Bounds on the spin states of ions of spin 1 and 3/2 joined by a ligand at 95°

The cluster has seven orbitals and nine electrons, with model parameters in eV:
- ion A: orbitals d₁ and d₂ at ε = −7; U = 6, J = 1
- ligand L: orbitals x and y at ε = −6; U = 4, J = 1.2
- ion B: orbitals d₁, d₂ and d₃ at ε = −11; U = 6, J = 1
Each atom has Σ εᵢnᵢ + U Σ nᵢ↑nᵢ↓, plus Kanamori's (U − 5J/2)nᵢnⱼ − 2J Sᵢ·Sⱼ + J(c†ᵢ↑c†ᵢ↓cⱼ↓cⱼ↑ + h.c.) for each pair of its orbitals. The hopping −t Σσ (c†ᵢσ cⱼσ + h.c.) has t = 0.44 for A(d₁)–L(x); t = −0.44 for B(d₁)–L(x); t = 0.41 for A(d₁)–L(y) and B(d₁)–L(y).

E(S) is this finite model's lowest energy with total spin S, measured from −47 eV, the rounded minimum without hopping. Which spin is lowest, and how much of the Hilbert space does a proof need?

Bounds are rounded outwards (lower ones down, upper ones up, after a tiny safety margin that can shift even round values). Differences and percentages come from the printed numbers, and those marked ≤ are rounded up.

Write n(s) for an atom with n electrons and spin s. The atomic multiplets used below are
- A: 1(1/2) at −7; 2(1) at −11; 2(0) at −9; 3(1/2) at −8
- L: 2(1) at −11.6; 2(0) at −9.2 and −6.8; 3(1/2) at −12; 4(0) at −12
- B: 2(1) at −19; 3(3/2) at −24; 3(1/2) at −21; 4(1) at −21; 4(0) at −19

Sort the states of spin S into classes by the multiplet on each atom. If a state's parts have lengths xₖ, then ⟨H⟩ ≥ Σ fₖxₖ² − 2Σ τₖₗxₖxₗ, where fₖ is class k's atomic energy and τₖₗ, for l < k, is the norm of the hopping between two classes. So this comparison matrix's lowest eigenvalue bounds E(S) from below. H also conserves the parity of the electron count in each of {A(d₁), L(x), L(y), B(d₁)}, A(d₂), B(d₂) and B(d₃), so each parity sector can have its own matrix, and E(S) is at least the least of their bounds. Numerically a lowest state lies in (even, odd, odd, odd) for S = 1/2, 3/2 and 5/2. There the matrix has 19 classes for S = 1/2, 14 classes for S = 3/2 and four classes for S = 5/2, of which the table lists the main ones.

class | A L B | f | τ to earlier rows, S = 1/2 | τ to earlier rows, S = 3/2 | τ to earlier rows, S = 5/2 | x² at the bound, S = 5/2 | true weight
1 | 2(1) 4(0) 3(3/2) | 0 | – | – | – | 0.930 | 0.930
2 | 2(0) 4(0) 3(3/2) | 2 | no such state | – | no such state | – | –
3 | 2(1) 3(1/2) 4(1) | 3 | 0.601 to 1 | 0.601 to 1 | 0.601 to 1 | 0.035 | 0.035
4 | 2(1) 4(0) 3(1/2) | 3 | 0.601 to 3 | 0.601 to 3 | no such state | – | –
5 | 3(1/2) 3(1/2) 3(3/2) | 3 | 0.601 to 1 | 0.601 to 1, 0.601 to 2 | 0.601 to 1 | 0.034 | 0.034
6 | 2(0) 3(1/2) 4(1) | 5 | – | 0.601 to 2 | no such state | – | –
7 | 2(0) 4(0) 3(1/2) | 5 | 0.601 to 6 | no such state | no such state | – | –
8 | 2(1) 3(1/2) 4(0) | 5 | 0.601 to 4 | 0.601 to 4 | no such state | – | –
9 | 3(1/2) 3(1/2) 3(1/2) | 6 | 0.601 to 4, 0.601 to 7 | 0.601 to 4 | no such state | – | –
10 | 3(1/2) 2(1) 4(1) | 6.4 | 0.601 to 3, 0.347 to 5, 0.521 to 6, 0.601 to 9 | 0.601 to 3, 0.601 to 5, 0.521 to 6, 0.491 to 9 | 0.601 to 3, 0.601 to 5 | 0.001 | 0.001
11 | 1(1/2) 4(0) 4(1) | 7 | 0.737 to 3, 0.425 to 6 | 0.737 to 3, 0.425 to 6 | no such state | – | –
12 | 3(1/2) 4(0) 2(1) | 8 | 0.694 to 5, 0.491 to 9 | 0.694 to 5, 0.491 to 9 | no such state | – | –
13 | 3(1/2) 2(0) 4(1) | 8.8 | 0.521 to 3, 0.491 to 5, 0.301 to 6, 0.347 to 9 | 0.521 to 3, 0.491 to 5, 0.301 to 6, 0.347 to 9 | no such state | – | –
14 | 3(1/2) 2(0) 4(1) | 11.2 | 0.521 to 3, 0.491 to 5, 0.301 to 6, 0.347 to 9 | 0.521 to 3, 0.491 to 5, 0.301 to 6, 0.347 to 9 | no such state | – | –

With their entries unrounded, the whole matrices' lowest eigenvalues are at least −0.246134, −0.256368 and −0.231668. Next, keep all states below a cut in f. Alone they give an upper bound. Keeping their coupling to the rest, whose own block is replaced by floors from its comparison matrix, gives a lower bound. For S = 5/2 the cuts keep 1, 1, 11, 21 and 21 of 21 states. The last row is a verified diagonalization, and the others took 1.6 s in all.

method | E(1/2) | E(3/2) | E(5/2)
classes by charge alone | ≥ −0.46864 | ≥ −0.46860 | ≥ −0.23429
classes by multiplet | ≥ −0.25445 | ≥ −0.27152 | ≥ −0.23429
classes by multiplet and parity | ≥ −0.24614 | ≥ −0.25637 | ≥ −0.23167
cut at 1 eV | [−0.247, 0.001] | [−0.257, 0.001] | [−0.232, 0.001]
cut at 3 eV | [−0.247, 0.001] | [−0.257, 0.001] | [−0.232, 0.001]
cut at 6 eV | [−0.23406, −0.22435] | [−0.23098, −0.22435] | [−0.23164, −0.22435]
cut at 10 eV | [−0.23037, −0.23035] | [−0.23085, −0.23083] | [−0.23164, −0.23163]
cut at 16 eV | [−0.23037, −0.23036] | [−0.23085, −0.23084] | [−0.23164, −0.23163]
all states | [−0.230368, −0.230367] | [−0.230842, −0.230841] | [−0.231631, −0.231630]

For S = 5/2 the multiplet bound in the sector shown misses the last row's upper end by 0.000038 eV, or 0.016% of |E(5/2)|, which measures the gain from hopping. The ground state is a sextet, and the quartet is 0.788 to 0.790 meV higher. Given its upper bound, the rows down to the cut at 10 eV already exclude the other spins shown. Comparing the bounds by multiplet and parity with each other would wrongly favour S = 3/2. Successive intervals from S = 1/2 are in the ratio 1 : 1.66, where a Heisenberg coupling gives 1 : 5/3 and pure double exchange gives equal ones.

With every hopping scaled, the bound by multiplet and parity and a numerical eigenvector give these brackets.

factor | E(1/2) | E(3/2) | E(5/2) | width/|E(5/2)|
0.25 | [−0.01510, −0.01502] | [−0.01514, −0.01502] | [−0.01504, −0.01503] | ≤0.07%
0.5 | [−0.0606, −0.0595] | [−0.0613, −0.0595] | [−0.05966, −0.05965] | ≤0.02%
1.5 | [−0.568, −0.493] | [−0.614, −0.495] | [−0.49884, −0.49869] | 0.030%
2 | [−1.040, −0.828] | [−1.152, −0.833] | [−0.84086, −0.84051] | 0.042%